Critical couplings of the Tietz potential in two dimensions, from Birman–Schwinger traces

In the continuum in two dimensions, H = −∇² − g v(r) (ħ = 1, mass ½), with v(r) = 1/(r(1 + r)²). Bound states with |m| = 1 appear at couplings g₁ < g₂ < …. Bound the first two from the sums Tₙ = Σⱼ gⱼ⁻ⁿ, then repeat for |m| = 2 and for |m| = 3.

Bounds are rounded outwards (lower ones down, upper ones up). Percentages come from the printed numbers.

At zero energy the radial function is r f, with f″ + 3f′/r = −g v f and f(0) = 1. It decays when the Jost function D(g) = f(∞) vanishes. Expanding f = Σ(−g)ⁿfₙ gives f₀ = 1 and fₙ₊₁(r) = ∫₀^r s v(s) [1 − (s/r)²] fₙ(s) ds/2, and these nested integrals were enclosed with piecewise Taylor polynomials in 1.4 s. With D = Σ(−g)ⁿdₙ:

d₁ = ∫ r v dr/2 = 1/2 = 0.5
d₂ ≈ 0.1050659, d₃ ≈ 0.01266483, d₄ ≈ 0.001003407, d₅ ≈ 0.00005655106, d₆ ≈ 2.389674×10⁻⁶

Decimals are shown rounded, and later steps use unrounded values. D is the determinant Π(1 − g/gⱼ) of a positive kernel, so T₁ = d₁, T₂ = d₁T₁ − 2d₂, and so on by Newton's identities:

T₂ ≈ 0.25000000 − 0.21013187 ≈ 0.03986813
T₃ ≈ 0.019934067 − 0.052532967 + 0.037994499 ≈ 0.005395599
T₄ ≈ 0.0026977995 − 0.0041887827 + 0.0063324164 − 0.0040136288 ≈ 0.0008278044
T₅ ≈ 0.0001329835, T₆ ≈ 0.00002178559

Positivity means Tₙ^(−1/n) < g₁ < Tₙ₋₁/Tₙ. By Bonferroni's inequalities, the first zero of D cut off at order n is a lower bound for odd n and an upper one for even n. A validated node count gives 5.9999 < g₁ < 6.0001, and brackets give each printed bound's relative error, from the middle of that interval.

n | Tₙ^(−1/n) | Tₙ₋₁/Tₙ | zero at order n
1 | 2.00 (67%) | none | 2.00 (67%)
2 | 5.00 (17%) | 12.55 (109%) | none
3 | 5.70 (5.0%) | 7.39 (23%) | 3.47 (42%)
4 | 5.89 (1.8%) | 6.52 (8.7%) | none
5 | 5.959 (0.68%) | 6.23 (3.8%) | 4.91 (18%)
6 | 5.983 (0.28%) | 6.11 (1.8%) | none

Four traces also define a 2×2 Ritz problem, (T₁ − gT₂)(T₃ − gT₄) = (T₂ − gT₃)², or g² − 51.09582g + 284.8794 = 0. Its roots G₁ ≈ 6.36937 and G₂ ≈ 44.726 give g₁ ≤ 6.37, 1.4 times closer than T₃/T₄, and g₂ ≤ 44.8. Taking G₂⁻⁴ ≈ 2.50×10⁻⁷ out of T₄ raises that trace's bound from 5.89546 to g₁ ≥ 5.89591, which removes 0.43% of its error. Taking G₁⁻³ ≈ 0.0038700 out of T₃ gives g₂ ≥ 8.6, which is 28% below the node count's g₂ ≈ 12.000.

For |m| = 2, the kernel is [1 − (s/r)⁴]/4:
d₁ = ∫ r v dr/4 = 1/4 = 0.25
d₂ ≈ 0.02867704, d₃ ≈ 0.002023350, d₄ ≈ 0.00009927753
T₂ ≈ 0.062500000 − 0.057354089 ≈ 0.005145911
T₃ ≈ 0.0012864779 − 0.0071692611 + 0.0060700488 ≈ 0.0001872656
T₄ ≈ 0.000046816394 − 0.000147569531 + 0.000505837398 − 0.000397110121 ≈ 7.974140×10⁻⁶
Then g² − 172.6305g + 3408.749 = 0, so 18.8 ≤ g₁ ≤ 22.8 and, from T₄, 22.0 ≤ g₂ ≤ 150.

For |m| = 3, the kernel is [1 − (s/r)⁶]/6:
d₁ = ∫ r v dr/6 = 1/6 ≈ 0.1666667
d₂ ≈ 0.01312149, d₃ ≈ 0.0006521144, d₄ ≈ 0.00002306551
T₂ ≈ 0.02777778 − 0.02624298 ≈ 0.001534800
T₃ ≈ 0.00025580006 − 0.00218691478 + 0.00195634326 ≈ 0.00002522854
T₄ ≈ 4.2047567×10⁻⁶ − 0.0000201388656 + 0.0001086857369 − 0.0000922620560 ≈ 4.895720×10⁻⁷
Then g² − 373.0947g + 16091.27 = 0, so 37.8 ≤ g₁ ≤ 49.8 and, from T₄, 41.8 ≤ g₂ ≤ 324.

In these two cases node counts give g₁ ≈ 20.000 and 42.000, and g₂ ≈ 30.000 and 56.000, so g₂/g₁ goes from 2.00 to 1.50 and 1.33. Bargmann's 1/T₁ now falls short of g₁ by 80% and 86%, and T₂^(−1/2) by 30% and 39%. These intervals don't order the second |m| = 1 level and the first |m| = 3 level, which the node count puts at g ≈ 12.000 and 42.000.